Which parts of the repulsion open the window

Example 1: fulminic acid, in 6-31G

Fulminic acid (CHNO, SMILES C#[N+][O-]). Its nuclei are fixed at these points, in Å:
C 0 0 1.167
N 0 0 0.014
O 0 0 −1.164
H 0 0 2.209
We keep 16 electrons in 26 localized RHF/6-31G orbitals, and freeze 6 core electrons. Filled in Hartree–Fock: 1 = σ(C–N), 2 = πx(C–N), 3 = πy(C–N), 4 = σ(C–H), 5 = σ(N–O), 6 = s(O), 7 = px(O), 8 = py(O). Empty: 9 = σ*(C–N), 10 = πx*(C–N–O), 11 = πy*(C–N–O), 12 = σ*(C–H), 13 = σ*(N–O). Outer (empty, and beyond the valence shells): 14–17 = s, px, py, pz on C; 18–21 = s, px, py, pz on N; 22–25 = s, px, py, pz on O; 26 = s on H.

H is the Hamiltonian in these orbitals, defined by its integrals rounded to doubles, and E₀ is its lowest singlet energy, in this finite basis and not the continuum. Energies are in millihartree, measured from the Hartree–Fock energy, rounded to −167.53621 hartree. Hartree–Fock means the solution that our iterations reach, which need not be the lowest. Bounds are proved, rounding errors included, and other numbers are only computed. The bounds are rounded outwards, and the windows between them come from the printed numbers. A solve can stop short of its optimum, usually by under 0.1 millihartree, so two solves of the same program can differ slightly.

A lower bound L comes from a semidefinite program that writes H − L as a sum of squares, plus terms that vanish at this electron number and spin. The P, Q and G conditions supply the squares O†O in which O is a sum of terms a_p a_q (P), of terms a†_p a†_q (Q), or of terms a†_p a_q and a constant (G). The T2′ condition supplies (C + u)†(C + u) + (C + v)(C + v)†, whose three-body parts cancel. Here C is a sum of cubic terms a†_p a_q a_r, and u and v are sums of single annihilators. The T1 condition supplies C†C + CC† with C a sum of terms a_p a_q a_r. For a singlet, T1 and T2′ each split by the spin of C, into a doublet and a quartet part. The quartet part of T2′ has no u or v, so it is plain T2. The dual program minimizes the energy over one- and two-electron density matrices that give the vanishing terms a zero mean and no allowed square a negative one. No real state need have these relaxed density matrices. A square's mean is a quadratic form in its coefficients, so each condition says that this form's matrix has no negative eigenvalue. To write it, we normal-order the terms with respect to Hartree–Fock, and count distinct products of spin-orbital operators as orthonormal.

In the tables of lower bounds, each row adds its own conditions to P, Q and G. T2′ there means its doublet part. Some rows restrict the index triples pqr of C, but not u and v. Occupied means filled in Hartree–Fock, and outer orbitals are the empty ones beyond the valence shells. Before the bound comes the lowest eigenvalue of the added matrix at the relaxed density matrices of P, Q and G, in thousandths. A negative eigenvalue is a violation, and any above −0.05 is shown as 0. Upper bounds come from selected-CI trial states of up to about a million determinants. For each state we try two or more choices of orbitals and starting point, suggested by a rough solve with the whole T2′ doublet, and keep the most promising. The number in brackets after each upper bound is the state's second-order perturbation correction, which estimates how far the bound is from the truth, unless the search has missed a lower state. Where a second-order correction has too many terms to sum, we estimate it from a random sample of them.

Write H as its Hartree–Fock energy plus F + V, where F is the Fock operator and V the repulsion, both normal-ordered with respect to Hartree–Fock. Without V the lower bound would be exact: the orbital energies have a gap of 572, and for any chemical potential μ in that gap, F − μ(N̂ − N) is a sum of squares, where N̂ counts the electrons and N is their number. To see what makes it inexact we now alter H, and let E₀ be the lowest singlet energy of each altered Hamiltonian.

First we replace V by λV, to see how fast each window opens. Second order (MP2) gives E₀ ≈ −352.0 λ². From the second table on, the exponent is the power of λ that the window follows since the table before, wherever both windows exceed 0.02.

At λ = 0.4, second order gives −56.3, and E₀ ≤ −55.624 (−0.02).
conditions | T2′ triples | lowest eigenvalue | E₀ ≥ | window
P, Q and G alone | 0 | – | −66.901 | 11.277
T1 | – | −1.3 | −62.960 | 7.336
T2′ with at least one index occupied | 11744 | −3.8 | −55.823 | 0.199
T2′ in full | 17576 | −4.0 | −55.711 | 0.087

At λ = 0.5, second order gives −88.0, and E₀ ≤ −87.021 (−0.07).
conditions | T2′ triples | lowest eigenvalue | E₀ ≥ | window | exponent
P, Q and G alone | 0 | – | −105.276 | 18.255 | 2.2
T1 | – | −2.2 | −99.041 | 12.020 | 2.2
T2′ with at least one index occupied | 11744 | −6.2 | −87.506 | 0.485 | 4.0
T2′ in full | 17576 | −6.5 | −87.249 | 0.228 | 4.3

At λ = 0.7, second order gives −172.5, and E₀ ≤ −171.817 (−0.38).
conditions | T2′ triples | lowest eigenvalue | E₀ ≥ | window | exponent
P, Q and G alone | 0 | – | −210.794 | 38.977 | 2.3
T1 | – | −5.0 | −198.342 | 26.525 | 2.4
T2′ with at least one index occupied | 11744 | −13.2 | −173.854 | 2.037 | 4.3
T2′ in full | 17576 | −14.2 | −172.861 | 1.044 | 4.5

At λ = 1, second order gives −352.0, and E₀ ≤ −359.124 (−2.3).
conditions | T2′ triples | lowest eigenvalue | E₀ ≥ | window | exponent
P, Q and G alone | 0 | – | −452.580 | 93.456 | 2.5
T1 | – | −13.1 | −426.849 | 67.725 | 2.6
T2′ with at least one index occupied | 11744 | −31.1 | −369.808 | 10.684 | 4.6
T2′ in full | 17576 | −34.5 | −365.105 | 5.981 | 4.9

At λ = 1.4, second order gives −689.9, and E₀ ≤ −751.068 (−14.8).
conditions | T2′ triples | lowest eigenvalue | E₀ ≥ | window | exponent
P, Q and G alone | 0 | – | −993.916 | 242.848 | 2.8
T1 | – | −29.7 | −941.213 | 190.145 | 3.1
T2′ with at least one index occupied | 11744 | −77.7 | −818.906 | 67.838 | 5.5
T2′ in full | 17576 | −86.7 | −792.938 | 41.870 | 5.8

Now we go back to the true F and V, but keep only some classes of V's terms. The class (pq|rs) holds the terms that move one electron from q to p and another from s to r, and their adjoints, where f is a filled orbital and e an empty one.
- (fe|fe): double excitations.
- (fe|ef): exchange between a hole and a particle.
- (ff|ee): attraction between a hole and a particle.
- (ff|ff): scattering of two holes.
- (ee|ee): scattering of two particles.
- (ff|fe): a hole making a particle–hole pair.
- (ee|fe): a particle making a particle–hole pair.
We start from all of them. Each round tries removing each class but the double excitations, and keeps the removal that leaves the narrowest T2′ window. We never keep the attraction without both kinds of scattering, which balance it. Before each result we give the first-order change in energy, from the previous trial state. The count of electrons is for the new trial state.

Round 1.
removed | first-order change | electrons in empty orbitals | E₀ ≤ | with P, Q and G, ≥ | window | lowest T2′ eigenvalue | with T2′, ≥ | window
(fe|ef) | −179.3 | 1.355 | −763.56 (−15.3) | −1157.65 | 394.09 | −193.0 | −815.00 | 51.44
(ff|ee) | 438.5 | 0.069 | −177.49 (−0.12) | −184.99 | 7.50 | −1.1 | −179.23 | 1.74
(ff|ff) and (ff|ee) | 319.2 | 0.093 | −202.20 (−0.23) | −219.87 | 17.67 | −2.9 | −204.02 | 1.82
(ee|ee) and (ff|ee) | 319.9 | 0.092 | −201.95 (−0.22) | −218.82 | 16.87 | −2.7 | −203.76 | 1.81
(ff|fe) | 21.4 | 0.382 | −377.36 (−3.6) | −617.17 | 239.81 | −130.8 | −398.70 | 21.34
(ee|fe) | 25.2 | 0.378 | −372.78 (−3.2) | −608.84 | 236.06 | −118.1 | −394.10 | 21.32
We remove (ff|ee).

Round 2.
removed | first-order change | electrons in empty orbitals | E₀ ≤ | with P, Q and G, ≥ | window | lowest T2′ eigenvalue | with T2′, ≥ | window
(fe|ef) | −44.7 | 0.131 | −241.54 (−0.27) | −255.26 | 13.72 | −1.6 | −246.43 | 4.89
(ff|ff) | −21.0 | 0.093 | −202.20 (−0.23) | −219.87 | 17.67 | −2.9 | −204.02 | 1.82
(ee|ee) | −21.0 | 0.092 | −201.95 (−0.22) | −218.82 | 16.87 | −2.7 | −203.76 | 1.81
(ff|fe) | 2.3 | 0.071 | −180.35 (−0.15) | −189.30 | 8.95 | −1.3 | −182.07 | 1.72
(ee|fe) | 3.5 | 0.071 | −179.63 (−0.13) | −188.59 | 8.96 | −1.3 | −181.26 | 1.63
We remove (ee|fe).

Round 3.
removed | first-order change | electrons in empty orbitals | E₀ ≤ | with P, Q and G, ≥ | window | lowest T2′ eigenvalue | with T2′, ≥ | window
(fe|ef) | −46.4 | 0.138 | −247.36 (−0.31) | −263.87 | 16.51 | −2.7 | −252.26 | 4.90
(ff|ff) | −21.6 | 0.095 | −205.07 (−0.25) | −226.17 | 21.10 | −3.5 | −206.79 | 1.72
(ee|ee) | −21.5 | 0.093 | −204.66 (−0.24) | −223.72 | 19.06 | −3.1 | −206.31 | 1.65
(ff|fe) | 10.2 | 0.065 | −174.84 (−0.06) | −181.64 | 6.80 | −1.0 | −176.02 | 1.18
We remove (ff|fe).

Last, we sort V's terms by how local they are. Put each empty orbital with the filled orbital that it has the largest exchange integral with. That gives the domains {1, 9, 21}, {2, 10, 15, 19}, {3, 11, 16, 20}, {4, 12, 14, 17, 26}, {5, 13, 18}, {6, 22, 25}, {7, 23} and {8, 24}, each with one pair of electrons. We keep all of F. The only terms that the last row lacks are those that transfer two electrons between domains.
terms kept | first-order change | electrons in empty orbitals | E₀ ≤ | with P, Q and G, ≥ | window | lowest T2′ eigenvalue | with T2′, ≥ | window
all four indices in one domain | – | 0.144 | −108.13 (0.00) | −108.90 | 0.77 | −3.6 | −108.15 | 0.02
also those that leave each electron in its own domain | −0.5 | 0.190 | −233.53 (−0.08) | −244.95 | 11.42 | −15.3 | −234.16 | 0.63
also those that swap electrons between two domains | 20.2 | 0.221 | −232.44 (−0.09) | −265.23 | 32.79 | −19.7 | −233.46 | 1.02
also those that transfer one electron in all | −3.9 | 0.288 | −315.63 (−1.1) | −431.68 | 116.05 | −55.3 | −322.91 | 7.28

Example 2: aminocarbene with its C–N bond stretched to 1.80 Å, in 6-31G

The definitions and methods carry over from above, with every symbol now referring to this example.

Aminocarbene (CH₃N, SMILES [CH]N), with its C–N bond stretched from 1.30 to 1.80 Å. Its nuclei are fixed at these points, in Å:
C 0.237 −1.033 0
N −0.064 0.741 0
H3 −0.73 −1.578 0
H4 −0.971 1.222 0
H5 0.732 1.368 0
We keep 12 electrons in 22 localized RHF/6-31G orbitals, and freeze 4 core electrons. Filled in Hartree–Fock: 1 = sp(C), 2 = σ(C–N), 3 = σ(C–H3), 4 = pz(N), 5 = σ(N–H4), 6 = σ(N–H5). Empty: 7 = pz(C), 8 = σ*(C–N), 9 = σ*(C–H3), 10 = σ*(N–H4), 11 = σ*(N–H5). Outer (empty, and beyond the valence shells): 12–15 = s, px, py, pz on C; 16–19 = s, px, py, pz on N; 20 = s on H3; 21 = s on H4; 22 = s on H5.

Energies are in millihartree, measured from the Hartree–Fock energy, rounded to −93.83136 hartree.

In the tables of lower bounds, each row adds its own conditions to P, Q and G. Before the bound comes the lowest eigenvalue of the added matrix at the relaxed density matrices of P, Q and G (in the last row, of T1 and the T2 quartet at those of T2′), in thousandths.

Write H as its Hartree–Fock energy plus F + V, where F is the Fock operator and V the repulsion, both normal-ordered with respect to Hartree–Fock. Without V the lower bound would be exact: the orbital energies have a gap of 471, and for any chemical potential μ in that gap, F − μ(N̂ − N) is a sum of squares, where N̂ counts the electrons and N is their number.

First we replace V by λV, to see how fast each window opens. Second order (MP2) gives E₀ ≈ −196.9 λ².

At λ = 0.4, second order gives −31.5, and E₀ ≤ −32.689 (0.00).
conditions | T2′ triples | lowest eigenvalue | E₀ ≥ | window
P, Q and G alone | 0 | – | −39.098 | 6.409
T1 | – | −1.8 | −36.886 | 4.197
T2′ with q or r occupied | 5016 | −2.6 | −33.282 | 0.593
T2′ in full | 10648 | −4.0 | −32.724 | 0.035
T2′, T1 and the T2 quartet | – | 0 | −32.724 | 0.035

At λ = 0.6, second order gives −70.9, and E₀ ≤ −76.039 (−0.03).
conditions | T2′ triples | lowest eigenvalue | E₀ ≥ | window | exponent
P, Q and G alone | 0 | – | −92.546 | 16.507 | 2.3
T1 | – | −4.5 | −86.993 | 10.954 | 2.4
T2′ with q or r occupied | 5016 | −6.9 | −78.170 | 2.131 | 3.2
T2′ in full | 10648 | −10.3 | −76.257 | 0.218 | 4.5
T2′, T1 and the T2 quartet | – | 0 | −76.257 | 0.218 | 4.5

At λ = 0.8, second order gives −126.0, and E₀ ≤ −141.575 (−0.13).
conditions | T2′ triples | lowest eigenvalue | E₀ ≥ | window | exponent
P, Q and G alone | 0 | – | −176.389 | 34.814 | 2.6
T1 | – | −9.3 | −165.314 | 23.739 | 2.7
T2′ with q or r occupied | 5016 | −15.6 | −147.747 | 6.172 | 3.7
T2′ in full | 10648 | −21.3 | −142.515 | 0.940 | 5.1
T2′, T1 and the T2 quartet | – | −0.4 | −142.515 | 0.940 | 5.1

At λ = 1, second order gives −196.9, and E₀ ≤ −236.445 (−0.59).
conditions | T2′ triples | lowest eigenvalue | E₀ ≥ | window | exponent
P, Q and G alone | 0 | – | −304.160 | 67.715 | 3.0
T1 | – | −20.1 | −284.579 | 48.134 | 3.2
T2′ with q or r occupied | 5016 | −29.0 | −253.672 | 17.227 | 4.6
T2′ in full | 10648 | −41.2 | −240.297 | 3.852 | 6.3
T2′, T1 and the T2 quartet | – | −2.3 | −239.944 | 3.499 | 5.9

At λ = 1.4, second order gives −385.9, and E₀ ≤ −600.977 (−5.1).
conditions | T2′ triples | lowest eigenvalue | E₀ ≥ | window | exponent
P, Q and G alone | 0 | – | −817.457 | 216.480 | 3.5
T1 | – | −58.0 | −771.325 | 170.348 | 3.8
T2′ with q or r occupied | 5016 | −101.8 | −715.065 | 114.088 | 5.6
T2′ in full | 10648 | −138.5 | −656.154 | 55.177 | 7.9
T2′, T1 and the T2 quartet | – | −10.5 | −649.613 | 48.636 | 7.8

Now we go back to the true F and V, but keep only some classes of V's terms.
We start from all of them.

Round 1.
removed | first-order change | electrons in empty orbitals | E₀ ≤ | with P, Q and G, ≥ | window | lowest T2′ eigenvalue | with T2′, ≥ | window
(fe|ef) | −110.5 | 1.325 | −498.26 (−4.1) | −713.67 | 215.41 | −187.8 | −521.42 | 23.16
(ff|ee) | 382.3 | 0.048 | −104.66 (−0.01) | −108.24 | 3.58 | −1.0 | −105.36 | 0.70
(ff|ff) and (ff|ee) | 278.5 | 0.065 | −120.37 (−0.03) | −129.44 | 9.07 | −2.7 | −121.11 | 0.74
(ee|ee) and (ff|ee) | 276.3 | 0.066 | −121.78 (−0.03) | −130.28 | 8.50 | −2.4 | −122.56 | 0.78
(ff|fe) | 27.9 | 0.539 | −252.79 (−1.2) | −441.42 | 188.63 | −149.0 | −277.08 | 24.29
(ee|fe) | 38.5 | 0.427 | −243.54 (−0.75) | −424.06 | 180.52 | −152.7 | −264.52 | 20.98
We remove (ff|ee).

Round 2.
removed | first-order change | electrons in empty orbitals | E₀ ≤ | with P, Q and G, ≥ | window | lowest T2′ eigenvalue | with T2′, ≥ | window
(fe|ef) | −21.6 | 0.082 | −134.81 (−0.03) | −140.47 | 5.66 | −1.4 | −136.43 | 1.62
(ff|ff) | −13.2 | 0.065 | −120.37 (−0.03) | −129.44 | 9.07 | −2.7 | −121.11 | 0.74
(ee|ee) | −14.3 | 0.066 | −121.78 (−0.03) | −130.28 | 8.50 | −2.4 | −122.56 | 0.78
(ff|fe) | 1.1 | 0.048 | −106.48 (−0.02) | −110.62 | 4.14 | −1.1 | −107.15 | 0.67
(ee|fe) | 2.7 | 0.048 | −105.64 (−0.02) | −109.83 | 4.19 | −1.2 | −106.26 | 0.62
We remove (ee|fe).

Round 3.
removed | first-order change | electrons in empty orbitals | E₀ ≤ | with P, Q and G, ≥ | window | lowest T2′ eigenvalue | with T2′, ≥ | window
(fe|ef) | −22.5 | 0.084 | −137.73 (−0.03) | −144.34 | 6.61 | −1.8 | −139.28 | 1.55
(ff|ff) | −13.5 | 0.065 | −121.66 (−0.03) | −132.39 | 10.73 | −3.1 | −122.31 | 0.65
(ee|ee) | −14.5 | 0.066 | −122.91 (−0.03) | −132.47 | 9.56 | −2.7 | −123.56 | 0.65
(ff|fe) | 5.6 | 0.044 | −103.00 (−0.01) | −106.18 | 3.18 | −1.0 | −103.46 | 0.46
We remove (ff|fe).

Round 4.
removed | first-order change | electrons in empty orbitals | E₀ ≤ | with P, Q and G, ≥ | window | lowest T2′ eigenvalue | with T2′, ≥ | window
(fe|ef) | −20.6 | 0.072 | −131.18 (−0.01) | −135.69 | 4.51 | −1.2 | −132.24 | 1.06
(ff|ff) | −12.6 | 0.059 | −117.85 (−0.01) | −126.06 | 8.21 | −2.6 | −118.31 | 0.46
(ee|ee) | −13.7 | 0.060 | −119.21 (−0.01) | −126.80 | 7.59 | −2.2 | −119.68 | 0.47
We remove (ff|ff).

Last, we sort V's terms by how local they are. Put each empty orbital with the filled orbital that it has the largest exchange integral with. That gives the domains {1, 7, 12–15}, {2, 8, 18}, {3, 9, 20}, {4, 16, 19}, {5, 10, 17, 21} and {6, 11, 22}, each with one pair of electrons.
terms kept | first-order change | electrons in empty orbitals | E₀ ≤ | with P, Q and G, ≥ | window | lowest T2′ eigenvalue | with T2′, ≥ | window
all four indices in one domain | – | 0.181 | −106.99 (0.00) | −108.55 | 1.56 | −17.7 | −107.04 | 0.05
also those that leave each electron in its own domain | −1.3 | 0.285 | −159.71 (−0.01) | −169.31 | 9.60 | −38.4 | −160.08 | 0.37
also those that swap electrons between two domains | 8.5 | 0.268 | −156.83 (−0.01) | −173.15 | 16.32 | −18.4 | −157.25 | 0.42
also those that transfer one electron in all | 13.8 | 0.291 | −213.38 (−0.29) | −284.27 | 70.89 | −51.7 | −217.41 | 4.03

Example 3: cyanic acid with its C–O–H angle at 155°, in 6-31G

The definitions and methods carry over from above, with every symbol now referring to this example.

Cyanic acid (CHNO, SMILES OC#N), with its C–O–H angle set to 155°. Its nuclei are fixed at these points, in Å:
O −0.641 −0.866 0
C 0.119 0.159 0
N 0.843 1.042 0
H −1.489 −1.326 0
We keep 16 electrons in 26 localized RHF/6-31G orbitals, and freeze 6 core electrons. They are 8 filled, 5 empty valence and 13 outer.

Energies are in millihartree, measured from the Hartree–Fock energy, rounded to −167.61140 hartree.

In the tables of lower bounds, each row adds its own conditions to P, Q and G. Before the bound comes the lowest eigenvalue of the added matrix at the relaxed density matrices of P, Q and G (in the last row, of T1 and the T2 quartet at those of T2′), in thousandths.

Write H as its Hartree–Fock energy plus F + V, where F is the Fock operator and V the repulsion, both normal-ordered with respect to Hartree–Fock. Without V the lower bound would be exact: the orbital energies have a gap of 589, and for any chemical potential μ in that gap, F − μ(N̂ − N) is a sum of squares, where N̂ counts the electrons and N is their number.

First we replace V by λV, to see how fast each window opens. Second order (MP2) gives E₀ ≈ −321.8 λ².

At λ = 0.2, second order gives −12.9, and E₀ ≤ −12.803 (0.00).
conditions | T2′ triples | lowest eigenvalue | E₀ ≥ | window
P, Q and G alone | 0 | – | −15.055 | 2.252
T1 | – | −0.3 | −14.266 | 1.463
T2′ with at least one index occupied | 11744 | −0.9 | −12.821 | 0.018
T2′ in full | 17576 | −0.9 | −12.810 | 0.007
T2′, T1 and the T2 quartet | – | 0 | −12.810 | 0.007

At λ = 0.5, second order gives −80.4, and E₀ ≤ −80.161 (−0.11).
conditions | T2′ triples | lowest eigenvalue | E₀ ≥ | window | exponent
P, Q and G alone | 0 | – | −95.736 | 15.575 | 2.1
T1 | – | −2.2 | −90.451 | 10.290 | 2.1
T2′ with at least one index occupied | 11744 | −5.9 | −80.581 | 0.420 | –
T2′ in full | 17576 | −6.2 | −80.389 | 0.228 | –
T2′, T1 and the T2 quartet | – | 0 | −80.389 | 0.228 | –

At λ = 0.8, second order gives −206.0, and E₀ ≤ −208.080 (−1.0).
conditions | T2′ triples | lowest eigenvalue | E₀ ≥ | window | exponent
P, Q and G alone | 0 | – | −254.926 | 46.846 | 2.3
T1 | – | −7.4 | −240.437 | 32.357 | 2.4
T2′ with at least one index occupied | 11744 | −17.6 | −211.301 | 3.221 | 4.3
T2′ in full | 17576 | −18.9 | −210.005 | 1.925 | 4.5
T2′, T1 and the T2 quartet | – | 0 | −210.005 | 1.925 | 4.5

At λ = 1, second order gives −321.8, and E₀ ≤ −330.521 (−2.9).
conditions | T2′ triples | lowest eigenvalue | E₀ ≥ | window | exponent
P, Q and G alone | 0 | – | −414.752 | 84.231 | 2.6
T1 | – | −14.1 | −390.911 | 60.390 | 2.8
T2′ with at least one index occupied | 11744 | −31.8 | −339.876 | 9.355 | 4.8
T2′ in full | 17576 | −34.8 | −336.328 | 5.807 | 4.9
T2′, T1 and the T2 quartet | – | −0.1 | −336.327 | 5.806 | 4.9

At λ = 1.25, second order gives −502.8, and E₀ ≤ −532.535 (−9.6).
conditions | T2′ triples | lowest eigenvalue | E₀ ≥ | window | exponent
P, Q and G alone | 0 | – | −697.910 | 165.375 | 3.0
T1 | – | −27.5 | −657.123 | 124.588 | 3.2
T2′ with at least one index occupied | 11744 | −63.1 | −564.062 | 31.527 | 5.4
T2′ in full | 17576 | −70.7 | −552.599 | 20.064 | 5.6
T2′, T1 and the T2 quartet | – | −1.1 | −552.120 | 19.585 | 5.4

Now we go back to the true F and V, but keep only some classes of V's terms.
We start from all of them.

Round 1.
removed | first-order change | electrons in empty orbitals | E₀ ≤ | with P, Q and G, ≥ | window | lowest T2′ eigenvalue | with T2′, ≥ | window
(fe|ef) | −154.5 | 1.171 | −685.49 (−19.7) | −1027.57 | 342.08 | −177.0 | −734.37 | 48.88
(ff|ee) | 379.2 | 0.061 | −166.08 (−0.23) | −172.45 | 6.37 | −1.0 | −167.52 | 1.44
(ff|ff) and (ff|ee) | 278.2 | 0.081 | −188.55 (−0.39) | −203.62 | 15.07 | −2.8 | −190.11 | 1.56
(ee|ee) and (ff|ee) | 277.8 | 0.081 | −188.70 (−0.39) | −203.25 | 14.55 | −2.8 | −190.28 | 1.58
(ff|fe) | 8.4 | 0.330 | −351.04 (−4.1) | −537.22 | 186.18 | −93.5 | −366.56 | 15.52
(ee|fe) | 18.2 | 0.316 | −344.80 (−3.6) | −546.95 | 202.15 | −108.0 | −360.00 | 15.20
We remove (ff|ee).

Round 2.
removed | first-order change | electrons in empty orbitals | E₀ ≤ | with P, Q and G, ≥ | window | lowest T2′ eigenvalue | with T2′, ≥ | window
(fe|ef) | −40.2 | 0.111 | −222.76 (−0.48) | −233.54 | 10.78 | −1.4 | −226.47 | 3.71
(ff|ff) | −19.3 | 0.081 | −188.55 (−0.39) | −203.62 | 15.07 | −2.8 | −190.11 | 1.56
(ee|ee) | −19.5 | 0.081 | −188.70 (−0.39) | −203.25 | 14.55 | −2.8 | −190.28 | 1.58
(ff|fe) | 1.1 | 0.064 | −169.27 (−0.26) | −176.85 | 7.58 | −1.2 | −170.76 | 1.49
(ee|fe) | 2.7 | 0.063 | −168.43 (−0.24) | −175.97 | 7.54 | −1.2 | −169.84 | 1.41
We remove (ee|fe).

Round 3.
removed | first-order change | electrons in empty orbitals | E₀ ≤ | with P, Q and G, ≥ | window | lowest T2′ eigenvalue | with T2′, ≥ | window
(fe|ef) | −42.0 | 0.119 | −228.96 (−0.51) | −242.04 | 13.08 | −1.9 | −232.87 | 3.91
(ff|ff) | −19.9 | 0.084 | −191.78 (−0.43) | −209.72 | 17.94 | −3.2 | −193.32 | 1.54
(ee|ee) | −20.0 | 0.083 | −191.73 (−0.40) | −208.05 | 16.32 | −2.9 | −193.22 | 1.49
(ff|fe) | 8.7 | 0.059 | −164.31 (−0.14) | −170.12 | 5.81 | −1.0 | −165.37 | 1.06
We remove (ff|fe).